BC¹⁰⁺ at a bond length of 0.15: from a local energy fitted at a few configurations to a proof

An electron moves around two fixed nuclei on the z axis: A, of charge 6, at z = −0.075, and B, of charge 5, at z = 0.075. Its distances are a from A and b from B. E is the ground-state energy. In atomic units, without the constant Coulomb energy between A and B,
  H = −∇²/2 + V, with V = −6/a − 5/b.
A large variational calculation gives E ≈ −46.7287 (computed), and the continuum starts at 0. The task is to prove a lower bound without a basis set.

Use the prolate spheroidal coordinates λ = 20(a + b)/3 and μ = 20(a − b)/3, and let p = λ² − μ², so that λ ≥ 1, −1 ≤ μ ≤ 1 and V = 40μ/(3p) − 440λ/(3p). The lowest state is unique and has no nodes, so it is a function of λ and μ. With Δ = ∇²,
  |∇λ|² = 1600(λ² − 1)/(9p), |∇μ|² = 1600(1 − μ²)/(9p), ∇λ·∇μ = 0, Δλ = 3200λ/(9p), Δμ = −3200μ/(9p).

The local energy of φ = exp(−S) is
  W = Hφ/φ = V + ΔS/2 − |∇S|²/2.
For any state ψ of this form, integration by parts gives ⟨ψ|H − W|ψ⟩ = ∫|∇ψ − ψ∇φ/φ|²/2 ≥ 0, so E ≥ inf W (Barta's inequality). Here S must be finite inside the region. It may have cusps, but no kink across a surface, which would add a delta function to W. It is easy to choose the coefficients that maximize the lowest W on a sample of configurations, but that proves nothing, since the optimum tends to push W down wherever it is not sampled. So minimize W numerically to find a counterexample, a simple configuration where W is lower, add it to the sample, and optimize again. The coefficients are rounded one at a time, optimizing the rest again. Rounding can lower W a little. The final bound is a round number just below inf W, and its gap to E comes from the printed numbers. Where W can diverge, the constraint is that its leading coefficient is not negative. Limits are for ε → 0⁺.

Take S = αλ + βμ + γμ²/(10 + λ) + δ ln(1 + λ), for which
  W = 40(40α − 33)λ/(9p) + 40(3 − 40β)μ/(9p) + 1600δλ/(9p(1 + λ)) − 800δ(λ² − 1)/(9p(1 + λ)²) + 1600γ(1 − μ²)/(9p(10 + λ)) − 3200γμ²/(9p(10 + λ)) − 1600γλμ²/(9p(10 + λ)²) + 1600γμ²(λ² − 1)/(9p(10 + λ)³) − 800(α + δ/(1 + λ) − γμ²/(10 + λ)²)²(λ² − 1)/(9p) − 800(1 − μ²)(β + 2γμ/(10 + λ))²/(9p).
The last two terms of S were picked by scanning about 35 simple ones, with constants sized from the variational wave function. That scan already optimized S over all configurations, and proved E ≥ −47.44 with
  S = 0.715λ + 0.075μ − 1.05μ²/(10 + λ) − 0.11 ln(1 + λ).
Here the coefficients are found again from a sample, and the known optimum's gap to E sets how finely to round, and when to stop.

Begin with a sample of typical configurations, drawn at random from the variational wave function and moved to the nearest points of a coarse grid:
  λ = 2, μ = 0.5 (0.11 from B): W ≈ −76.44 + 94.81α − 23.7β + 0.8436γ + 23.7δ − (8.433α − 0.01464γ + 2.811δ)² − (4.216β + 0.3514γ)²
  λ = 1.4, μ = 0 (in the midplane): W ≈ −104.76 + 126.98α + 7.9564γ + 45.351δ − (6.5983α + 2.7493δ)² − (6.7344β)²
  λ = 1, μ = 0.5 (between A and B, 0.038 from B): W ≈ −186.67 + 237.04α − 118.52β + 4.8975γ + 118.52δ − (9.4281β + 0.8571γ)²
  λ = 1, μ = −0.5 (between A and B, 0.038 from A): W ≈ −204.44 + 237.04α + 118.52β + 4.8975γ + 118.52δ − (9.4281β − 0.8571γ)²
  λ = 2, μ = 1 (on the axis, 0.075 from B): W ≈ −93.333 + 118.52α − 59.259β − 10.597γ + 29.63δ − (9.4281α − 0.065473γ + 3.1427δ)²

Round 1. The best coefficients for the sample are about δ = −1.5, γ = −0.41, β = −0.097 and α = 1.504, and the lowest W in it is then −39.54. That is above the computed E, so W must be lower somewhere else.
A counterexample is λ = 1, μ = ε − 1 (at A), where
  εW → 800α/9 + 800β/9 − 18400γ/1089 + 400δ/9 − 80.
With these coefficients that is −15, so W → −∞. Add it to the sample.

Round 2. The best coefficients for the sample are about δ = −1.8, γ = −0.86, β = 0.042 and α = 1.595, and the lowest W in it is then −40.23. That is above the computed E, so W must be lower somewhere else.
A counterexample is λ = 1/ε + 1, μ = 0 (far away, in the midplane), where
  W → −800α²/9.
With these coefficients that is −226. Add it to the sample.

Round 3. The best coefficients for the sample are about δ = 0.052, γ = −1.26, β = −0.081 and α = 0.7155, and the lowest W in it is then −45.55. That is above the computed E, so W must be lower somewhere else.
A counterexample is λ = 1.01, μ = −1 (on the axis, 0.00075 from A), where
  W ≈ −8033.17 + 8933.11α + 8844.67β − 1680.22γ + 4422.33δ − (9.42809α − 0.0777766γ + 4.69059δ)².
With these coefficients that is −61.1. Add it to the sample.

Round 4. The best coefficients for the sample are about δ = 0.05, γ = −1.26, β = −0.078 and α = 0.716, and the lowest W in it is then −45.58. That is above the computed E, so W must be lower somewhere else.
A counterexample is λ = 1.2, μ = −1 (on the axis, 0.015 from A), where
  W ≈ −430.3 + 484.8α + 404β − 75.89γ + 202δ − (9.428α − 0.07516γ + 4.285δ)².
With these coefficients that is −58.8. Add it to the sample.

Round 5. The best coefficients for the sample are about δ = 0.013, γ = −1.27, β = −0.037 and α = 0.719, and the lowest W in it is then −45.95. That is above the computed E, so W must be lower somewhere else.
A counterexample is λ = 3, μ = −1 (on the axis, 0.15 from A), where
  W ≈ −56.67 + 66.67α + 22.22β − 3.732γ + 11.11δ − (9.428α − 0.05579γ + 2.357δ)².
With these coefficients that is −52.01. Add it to the sample.

Round 6. The best coefficients for the sample are about δ = −0.146, γ = −1.066, β = 0.0866 and α = 0.728, and the lowest W in it is then −47.14.
A counterexample is λ = 1, μ = 0 (between A and B, in the midplane), where
  W = −800β²/9 + 1600α/9 + 1600γ/99 + 800δ/9 − 440/3.
With these coefficients that is −48.12. Add it to the sample.

Round 7. The best coefficients for the sample are about δ = −0.11, γ = −1.04, β = 0.078 and α = 0.712, and the lowest W in it is then −47.22.
A counterexample is λ = 1, μ = −0.3 (between A and B, 0.053 from A), where
  W ≈ −165.57 + 195.36α + 58.608β + 12.82γ + 97.68δ − (9.4281β − 0.51426γ)².
With these coefficients that is −47.59. Add it to the sample.

Round 8. The best coefficients for the sample are about δ = −0.114, γ = −1.07, β = 0.083 and α = 0.7172, and the lowest W in it is then −47.22.
A counterexample is λ = 3, μ = 1 (on the axis, 0.15 from B), where
  W ≈ −53.333 + 66.667α − 22.222β − 3.7324γ + 11.111δ − (9.4281α − 0.055788γ + 2.357δ)².
With these coefficients that is −47.58. Add it to the sample.

Round 9. The best coefficients for the sample are about δ = −0.093, γ = −1.04, β = 0.075 and α = 0.706, and the lowest W in it is then −47.27.
A counterexample is λ = 1.4, μ = −0.5 (0.068 from A), where
  W ≈ −123.98 + 145.55α + 51.982β + 2.0168γ + 51.982δ − (7.0642α − 0.013589γ + 2.9434δ)² − (6.2439β − 0.54771γ)².
With these coefficients that is −47.68. Add it to the sample.

Round 10. The best coefficients for the sample are about δ = −0.1, γ = −1.1, β = 0.077 and α = 0.7132, and the lowest W in it is then −47.40.
A counterexample is λ = 1.4, μ = −0.3 (0.083 from A), where
  W ≈ −111.943 + 133.096α + 28.5205β + 6.00108γ + 47.5342δ − (6.75521α − 0.00467812γ + 2.81467δ)² − (6.57694β − 0.346155γ)².
With these coefficients that is −47.59. Add it to the sample.

Round 11. The best coefficients for the sample are about δ = −0.11, γ = −1.04, β = 0.079 and α = 0.713, and the lowest W in it is then −47.42.
No configuration is much lower now. With S = 0.713λ + 0.079μ − 1.04μ²/(10 + λ) − 0.11 ln(1 + λ), the inequality W ≥ −47.5, with its denominators cleared, was verified rigorously for all configurations by Bernstein subdivision. That proves E ≥ −47.5, which leaves a gap of 0.77 to the computed E. This bound is worse than the −47.44 that the scan had already proved. Without rounding, the lowest W in the sample could reach −47.41 (computed). So no coefficients can give more than about that, and the rest of the gap needs more terms.